Exactly solvable pieces for the spin-1/2 Heisenberg model on a modulated face-centred cubic lattice, J = (2/3, −1/2, 1, −2/3)

Spins 1/2 sit on an infinite face-centred cubic lattice with a periodic pattern of couplings. Its 3D cell has four sites (A, B1 to B3), and B1(−1,0,1) is B1 shifted by (−1,0,1) cells. Each cell's 24 bonds form four symmetry classes:
class 1, J₁ = 2/3: A–B1, A–B1(−1,0,1), A–B2(−1,0,0), A–B2(0,−1,0), A–B3, A–B3(0,−1,1) (making sheets)
class 2, J₂ = −1/2: B1–B2(0,−1,0), B1–B2(0,0,−1), B1–B3, B1–B3(1,−1,0), B2–B3(1,0,0), B2–B3(0,0,1) (making sheets)
class 3, J₃ = 1: A–B1(−1,0,0), A–B1(0,0,1), A–B2, A–B2(−1,−1,0), A–B3(0,−1,0), A–B3(0,0,1) (making separate nets)
class 4, J₄ = −2/3: B1–B2, B1–B2(0,−1,−1), B1–B3(1,0,0), B1–B3(0,−1,0), B2–B3, B2–B3(1,0,1) (making a connected net)
H = Σ J Sᵢ·Sⱼ counts each bond once, with ħ = 1. Bound the ground-state energy per site, e.

Decimal bounds are rounded outwards (lower ones down, upper ones up). Gaps and percentages come from the printed numbers.

Let cₖ be the mean of ⟨S·S⟩ over class k. The classes have 3/2, 3/2, 3/2 and 3/2 bonds per site, so e = c₁ − (3/4)c₂ + (3/2)c₃ − c₄. An operator inequality on a small piece, averaged over its symmetry copies, constrains c₁, c₂, c₃ and c₄ in any state. Minimizing e under such constraints gives a lower bound. A piece's sites are numbered as listed, and a sum of spins shares its letter with its quantum number.

Single bonds allow −3/4 ≤ c₁, c₂, c₃, c₄ ≤ 1/4, so e ≥ −37/16, with the optimum c = (−3/4, 1/4, −3/4, 1/4).

Stars.
(a) On the six-arm star {A, B2, B1(−1,0,0), B1(0,0,1), B3(0,−1,0), B3(0,0,1), B2(−1,−1,0)}, K = S₂+…+S₇ and T = S₁+K give S₁·K = (1/2)T(T+1) − (1/2)K(K+1) − 3/8, with minimum −2 at (K, T) = (3, 5/2) (next −3/2 at (2, 3/2), then −1 at (1, 1/2)). Its six bonds of class 3 give 6c₃ ≥ −2, which the last optimum's −9/2 violates.
(b) On the twelve-arm star {A, B1, B2, B3, B1(−1,0,0), B1(0,0,1), B2(−1,0,0), B2(0,−1,0), B3(0,−1,0), B3(0,0,1), B1(−1,0,1), B2(−1,−1,0), B3(0,−1,1)}, K = S₂+…+S₁₃ and T = S₁+K give S₁·K = (1/2)T(T+1) − (1/2)K(K+1) − 3/8, with minimum −7/2 at (K, T) = (6, 11/2) (next −3 at (5, 9/2), then −5/2 at (4, 7/2)). Its six class-1 and six class-3 bonds give 6c₁ + 6c₃ ≥ −7/2, which the last optimum's −9 violates.
By c₂ ≤ 1/4, c₄ ≤ 1/4, (a) and (b), e = (3/4)(−c₂) + (−c₄) + (1/12)(6c₃) + (1/6)(6c₁ + 6c₃) ≥ −3/16 − 1/4 − 1/6 − 7/12 = −19/16, now at c = (−1/4, 1/4, −1/3, 1/4).

Simplices.
(c) On the triangle {A, B1(−1,0,0), B3(0,−1,0)}, T = S₁+S₂+S₃ gives S₁·S₂ + S₁·S₃ + S₂·S₃ = (1/2)T(T+1) − 9/8, with minimum −3/4 at T = 1/2 (next 3/4 at 3/2). Its bonds 2–3 (class 2) and 1–2, 1–3 (class 3) give c₂ + 2c₃ ≥ −3/4, which the last optimum's −5/12 satisfies.
They gain nothing, as c = (−1/4, 1/4, −1/3, 1/4) still satisfies all 7 inequalities kept for these pieces. The others aren't listed here.

Complete multipartite pieces.
(d) On the complete bipartite graph of 2 + 4 sites {A, A(1,0,0), B1, B2, B1(0,0,1), B2(0,−1,0)}, K = S₁+S₂, L = S₃+S₄+S₅+S₆ and T = K+L give K·L = (1/2)T(T+1) − (1/2)L(L+1) − (1/2)K(K+1), with minimum −3 at (K, L, T) = (1, 2, 1) (next −2 at (1, 1, 0)). Its bonds 1–3, 1–6, 2–4, 2–5 (class 1) and 1–4, 1–5, 2–3, 2–6 (class 3) give 4c₁ + 4c₃ ≥ −3, which the last optimum's −7/3 satisfies.
They gain nothing, as c = (−1/4, 1/4, −1/3, 1/4) still satisfies all 18 inequalities kept for these pieces. The others aren't listed here.

Pieces with weighted inner bonds gain nothing, as c = (−1/4, 1/4, −1/3, 1/4) still satisfies all 558 inequalities kept for these pieces, which aren't listed here.

Trial states give upper bounds.
Put B1, B2 and B3 down and A up in every cell. Then 6 of 6, 0 of 6, 6 of 6 and 0 of 6 bonds are antiparallel, so c = (−1/4, 1/4, −1/4, 1/4) and e ≤ −17/16 = −1.0625.
On each antiparallel bond, with i up and j down, now apply exp(−2iθ SˣᵢSʸⱼ), and write s = sin θ, u = cos θ. These gates commute, and a partner of spin S shortens a site's mean spin by u^(2S). Summing 2S over a site's partners gives m = 12 (A) and 4 (B1, B2, B3). With g = uᵐ⁻¹, a gated bond's ⟨S·S⟩ is multiplied by gᵢgⱼ + s(gᵢ + gⱼ), and any other's by u^(2S) for each partner that its ends don't share:
  c₁ = −(1/4)u¹⁴ − (1/4)su³ − (1/4)su¹¹
  c₂ = (1/4)u⁴
  c₃ = −(1/4)u¹⁴ − (1/4)su³ − (1/4)su¹¹
  c₄ = (1/4)u⁴
At s = 0.11, c ≈ (−0.2823, 0.2440, −0.2823, 0.2440) and e ≤ −1.1327.

Each row keeps the pieces above it, except in the last column. Gaps run from the exact fractions above to the −1.1327 of the gated state, relative to its magnitude.
pieces added | inequalities kept for these pieces (the strongest for each left side) | e ≥ | gap | e ≥ from these and single bonds
single bonds | 8 | −2.3125 | 104% | −2.3125
stars | 50 | −1.1875 | 4.8% | −1.1875
simplices | 7 | −1.1875 | 4.8% | −1.6875
complete multipartite pieces | 18 | −1.1875 | 4.8% | −1.5625
pieces with weighted inner bonds | 558 | −1.1875 | 4.8% | −1.2709
The last column also rests on:
  c₁ + c₃ + c₄ ≥ −3/4, from equal weights on the triangle {A, B1, B2}
  2c₂ + 12c₃ ≥ −7/2, from weights 2 (1–2, 1–3, 1–4, 1–5, 1–6, 1–7) and 1 (4–5, 6–7) on the 7-site piece {A, B1(0,0,1), B3(0,−1,0), B2, B3(0,0,1), B1(−1,0,0), B2(−1,−1,0)}
  12c₁ + 3c₂ ≥ −13/4, from weights 2 (1–2, 1–3, 1–4, 1–5, 1–6, 1–7) and 1 (2–3, 4–5, 6–7) on the three-triangle windmill {A, B1, B3, B2(−1,0,0), B1(−1,0,1), B2(0,−1,0), B3(0,−1,1)}
  for simplices, e = (−c₂) + 2(−c₄) + (1/4)(c₂ + 2c₃) + (c₁ + c₃ + c₄) ≥ −1/4 − 1/2 − 3/16 − 3/4 = −27/16
  for complete multipartite pieces, e = (3/4)(−c₂) + (1/2)c₃ + (−c₄) + (1/4)(4c₁ + 4c₃) ≥ −3/16 − 3/8 − 1/4 − 3/4 = −25/16
  for pieces with weighted inner bonds, e = (5/4)(−c₂) + (−c₄) + (1/8)(2c₂ + 12c₃) + (1/12)(12c₁ + 3c₂) ≥ −5/16 − 1/4 − 7/16 − 13/48 = −61/48
Of the inequalities kept in all rows together, 626 aren't printed above, as no bound in the table needs them.

So −1.1875 ≤ e ≤ −1.1327. The gated state leaves slack 0.0060 in c₂ ≤ 1/4, 0.0060 in c₄ ≤ 1/4, 0.3062 in (a) and 0.1124 in (b). Multiplied by 3/4, 1, 1/12 and 1/6, that is 8%, 11%, 47% and 34% of the gap of 0.0548. With e ≤ −1.1327, single bonds and the lettered inequalities force −0.360 ≤ c₁ ≤ −0.195; c₂ ≥ 0.176; −0.334 ≤ c₃ ≤ −0.223; c₄ ≥ 0.195.